Sum-rule bounds on the frontier π polarizability of 2-cyanonaphthalene

2-Cyanonaphthalene, C₁₁H₇N, has the SMILES N#Cc1ccc2ccccc2c1, whose order numbers its heavy atoms. It is held planar, with these (y, z) in Å: N1 (−0.68, 4.76), C2 (−0.39, 3.64), C3 (−0.02, 2.25), C4 (1.36, 1.89), C5 (1.72, 0.56), C6 (0.74, −0.47), C7 (1.08, −1.85), C8 (0.10, −2.81), C9 (−1.27, −2.45), C10 (−1.64, −1.13), C11 (−0.65, −0.10), C12 (−1.00, 1.27). Hydrogens lie on the outer bisectors, with C–H = 1.09 Å. Ĥ is the Coulomb Hamiltonian of 8 of its 12 valence π electrons (72 electrons in all are frozen) in 8 orbitals: π₃² π₄² π₅² π₆² of Hartree–Fock (RHF) in 6-31G, and the lowest 4 of the 6 virtual π combinations closest to the STO-3G space. Its rounded integrals define a finite-basis problem, not the continuum one. Energies are in Eh, with totals counted from E(RHF) = −474.908 Eh. The Fock levels are π₃ −0.449 (19% on N1), π₄ −0.405, π₅ −0.338, π₆ −0.308 (18% each on C10 and C7), π₇ 0.131 (22% on C12), π₈ 0.171 (26% on C4), π₉ 0.261 and π₁₀ 0.304 (20% on C5). Percentages are uncertified weights of orbitals on atoms and, below, of vectors in excitations i → a of the RHF determinant (only the largest are listed).

ψ is the lowest of 1764 ¹A′ states (in Cs). An excited state n, at ω above it, has strength s = |⟨n|Z|ψ⟩|², where Z sums the electrons' coordinates. Bound α_zz = 2Σs/ω, and likewise α_yy, in atomic units, from the sums m_k = Σsωᵏ, which are expectation values in ψ, and a sharp floor under ω. Bounds are rounded outwards. Widths are taken from the printed bounds; other table entries, intermediate steps and diagnostics use unrounded values.

Z takes ψ into 1763 excited ¹A′ states, as 40% π₅ → π₇, 33% π₆ → π₈ and 5.7% π₆ → π₇. The lowest (37% π₅ → π₇) has ω ≥ Δ = 0.254. Both ψ and Δ come from an untimed diagonalization, and are then verified. The sums are m₀ = 13.7708, m₁ = 5.11518, m₂ = 1.99048 and m₃ = 0.849440. Putting every ω at Δ gives Unsöld's α_zz ≤ 2m₀/Δ = 27.542/0.254 ≈ 109. The mean is a₁ = m₁/m₀ = 0.37145, so by convexity α_zz ≥ 27.542/0.37145 ≈ 74.1. With the variance b₁² = m₂/m₀ − a₁² ≈ 0.00657, the worst case is a 2×2 matrix with elements a₁, b₁ and a* that has one level at Δ. That needs a* = 0.254 + 0.00657/(0.37145 − 0.254) ≈ 0.3099, so α_zz ≤ 27.542/(0.37145 − 0.00657/0.3099) ≈ 78.7. From m₃ the true element is a₂ ≈ 0.8457, and 27.542/(0.37145 − 0.00657/0.8457) > 75.72 is a lower bound again. In general the sums through m_2k fix k Lanczos steps, and α_zz = 2m₀/(a₁ − b₁²/(a₂ − b₂²/…)). As the derivatives of 1/ω alternate in sign, this is too low when cut off after a_k (Gauss), and too high when closed by the a* that puts a pole at Δ (Radau):
k | a_k | b_k | a* | α_zz ≥ | ≤ | width/middle
1 | 0.3715 | 0.08104 | 0.3099 | 74.1 | 78.7 | 6.0%
2 | 0.8457 | 0.3368 | 0.4658 | 75.72 | 76.39 | 0.88%
3 | 1.057 | 0.4138 | 0.5434 | 75.96 | 76.09 | 0.17%
4 | 1.258 | 0.5223 | 0.6358 | 76.006 | 76.034 | 0.037%
5 | 1.395 | 0.6043 | 0.7349 | 76.0155 | 76.0226 | 0.0093%

The 5 steps take 15 ms. At k = 2, Gauss puts the rounded strengths 13.40 at 0.358 and 0.37 at 0.859, and Radau 1.64 at 0.254, 11.99 at 0.379 and 0.15 at 1.050. The uncertified spectrum's main lines are 0.683 at 0.299 (67% π₆ → π₇), 8.93 at 0.349 (38% π₆ → π₈) and 1.32 at 0.373 (31% π₃ → π₇). Radau's pole at Δ gives 17% of its bound, but the real level only 0.00045% of α_zz. The upper side has 56% of the unrounded slack. The oscillator strengths sum to 2m₁ = 10.2, against 8 active electrons, and Kirkwood's continuum formula 4m₀²/8 = 94.82 is no lower bound here: it exceeds the upper one.

Y takes ψ into 1763 excited ¹A′ states, as 31% π₅ → π₈, 28% π₆ → π₇ and 19% π₄ → π₉. The lowest (37% π₅ → π₇) has ω ≥ Δ = 0.254. Here m₀ = 7.059, so α_yy ≤ 14.12/0.254 ≈ 55.6, and then:
k | a_k | b_k | a* | α_yy ≥ | ≤ | width/middle
1 | 0.4255 | 0.09083 | 0.3021 | 33.1 | 35.5 | 7.0%
2 | 0.5881 | 0.2703 | 0.5096 | 34.31 | 34.70 | 1.1%
3 | 0.9112 | 0.3435 | 0.5478 | 34.496 | 34.568 | 0.21%

By each table's last row, the difference α_zz − α_yy lies in [41.4475, 41.5266], and its sign is settled at k = 1. At a frequency ν < 0.254, 2/ω becomes 1/(ω − ν) + 1/(ω + ν). At k = 5, the ν² coefficient of α_zz lies in [602.0, 603.4], and α_zz(ν) in:
ν | k = 1 | k = 2 | k = 5
0.076 | [77.3, 83.5] | [79.2, 80.4] | [79.664, 79.682]
0.15 | [88.5, 103.5] | [91.7, 95.1] | [92.60, 92.73]
0.23 | [120, 256] | [128, 172] | [132.2, 136.0]